The transverse-field Ising model on an 11-site fragment of the face-centred cubic lattice, at Γ = 1

With Pauli matrices on 11 sites, H = C − Γ Σ Xᵢ and C = Σ J ZᵢZⱼ over 20 bonds:
J = 1 on 1–2, 2–3, 2–4, 2–5, 2–6, 3–4, 3–5, 3–8, 3–9, 3–10, 4–6, 4–9, 5–6, 5–10, 7–8, 8–9, 8–10, 8–11, 9–11, 10–11
Bound the lowest energy E₀.

Bounds are rounded outwards (lower ones down, upper ones up), and the values g(b) are rounded down before they are summed. Errors come from the printed bounds.

C is least, −10, in 8 configurations, such as {2,6,7,9,10} down, which frustrates 2–6, 3–4, 3–5, 3–8, 8–11. So −10 − 11×1 = −21 ≤ E₀ ≤ −11, the energy with every X = 1. Give each site half of its bonds' energy, of size at most ½Σ|J|. Xᵢ anticommutes with that, so E₀ ≥ −2×√(1² + 0.5²) − 2×√(1² + 1.5²) − 4×√(1² + 2²) − 2×√(1² + 2.5²) − √(1² + 3²) ≥ −23.334. That ignores frustration. Sharing out only 0.3C, and bounding the rest by C's minimum, E₀ ≥ −0.7×10 − 2×√(1² + 0.15²) − 2×√(1² + 0.45²) − 4×√(1² + 0.6²) − 2×√(1² + 0.75²) − √(1² + 0.9²) ≥ −19.726.

No off-diagonal element is positive, so E₀ ≥ min Hψ/ψ over configurations, for any ψ > 0 (Barta). Take ψ = r^(C/2) with r = 0.737. If flipping site i raises C by 2bᵢ, then Hψ/ψ = Σ g(bᵢ) with g(b) = −b/2 − 0.737ᵇ, which is at least −3.161 at b = 6, −2.718 at 5, −2.296 at 4, −1.901 at 3, −1.544 at 2, −1.237 at 1, −1 at 0, −0.857 at −1, −0.842 at −2, −0.999 at −3, −1.39 at −4, −2.099 at −5, −3.241 at −6. The worst configuration at each value of C:
C | configurations | down spins of the worst | Hψ/ψ
−10 | 8 | {2,6,7,9,10} | 2g(4) + g(3) + 2g(2) + 5g(1) + g(0) ≥ −16.766
−8 | 56 | {1,4,5,8} | g(5) + 2g(4) + 4g(1) + 3g(0) + g(−1) ≥ −16.115
−6 | 172 | {4,5,8} | g(5) + 2g(4) + 2g(1) + 3g(0) + 3g(−1) ≥ −15.355
−4 | 304 | {6,7,9,10} | 2g(4) + g(3) + 3g(1) + 2g(0) + g(−1) + g(−2) + g(−3) ≥ −14.902
−2 | 372 | {2,6,7,9} | g(4) + g(3) + g(2) + 3g(1) + g(0) + 2g(−1) + g(−2) + g(−4) ≥ −14.398
0 | 378 | {2,6,9} | g(4) + g(3) + g(2) + 2g(1) + g(0) + 2g(−1) + g(−2) + g(−3) + g(−4) ≥ −14.16
2 | 316 | {1,4,5} | 2g(4) + 3g(1) + g(−1) + 3g(−2) + g(−3) + g(−5) ≥ −14.784
4 | 186 | {2,3,4,5,8,9,10} | 2g(3) + 2g(1) + 2g(−1) + 4g(−2) + g(−6) ≥ −14.599
6 | 96 | {1…5,8,9,10} | 2g(3) + g(1) + 2g(−1) + 4g(−2) + g(−3) + g(−6) ≥ −14.361
8 | 76 | {2,6} | g(3) + 2g(1) + 2g(0) + g(−1) + g(−3) + 3g(−4) + g(−5) ≥ −14.5
10 | 52 | {1,6,7} | g(3) + 2g(1) + g(−1) + 2g(−2) + 2g(−3) + 2g(−4) + g(−6) ≥ −14.935
12 | 20 | {1,6} | g(3) + g(1) + 2g(−1) + 2g(−2) + g(−3) + 2g(−4) + g(−5) + g(−6) ≥ −15.655
14 | 4 | {6} | g(3) + 2g(−1) + 2g(−2) + 2g(−3) + 2g(−4) + g(−5) + g(−6) ≥ −15.417
16 | 2 | {1,7} | 2g(1) + 4g(−3) + 4g(−4) + g(−6) ≥ −15.271
18 | 4 | {1} | g(1) + g(−1) + 3g(−3) + 4g(−4) + g(−5) + g(−6) ≥ −15.991
20 | 2 | {} | 2g(−1) + 2g(−3) + 4g(−4) + 2g(−5) + g(−6) ≥ −16.711
So Barta's bound is E₀ ≥ −16.766.

The eigenvector certifies −14.58667 ≤ E₀ ≤ −14.58666. It has mean X ≈ 0.73, and weight ≈ 0.21 on the 8 minima of C. Optimized Barta and Rayleigh bounds, with sizes counted after symmetry, and errors from that upper end relative to the 3.58666 that it gains below −11:
  log ψ ∝ C (1 parameter): −16.759 (61%) and −14.324 (7.3%)
  a weight per bond (7 parameters): −15.791 (34%) and −14.377 (5.8%)
  + ZᵢZⱼ at distance 2 (16 parameters): −14.975 (11%) and −14.556 (0.85%)
  + all ZᵢZⱼ (22 parameters): −14.875 (8.0%) and −14.571 (0.44%)
  + any function of each bᵢ (32 parameters): −14.751 (4.6%) and −14.5790 (0.21%)
Minimizing ⟨H⟩ subject only to ⟨O†O⟩ ≥ 0 needs no enumeration. It gives −15.326 (21%; 71 moments) with O spanned by 1 and single Paulis, −15.290 (20%; 159 moments) with bond ZZ too and −14.644 (1.6%; 1011 moments, 0.7 s) with all bond strings.

The two simple lower bounds at other fields, each retuned, with wC shared out among the sites and the rest bounded by C's minimum:
Γ | w | anticommutation ≥ | r | Barta ≥ | E₀ ≤
0.25 | 0.05 | −12.46 | 0.56 | −11.20 | −10.47
3 | 0.85 | −39.17 | 0.8697 | −35.99 | −34.39
10 | 1 | −112.10 | 0.9536 | −111.08 | −110.46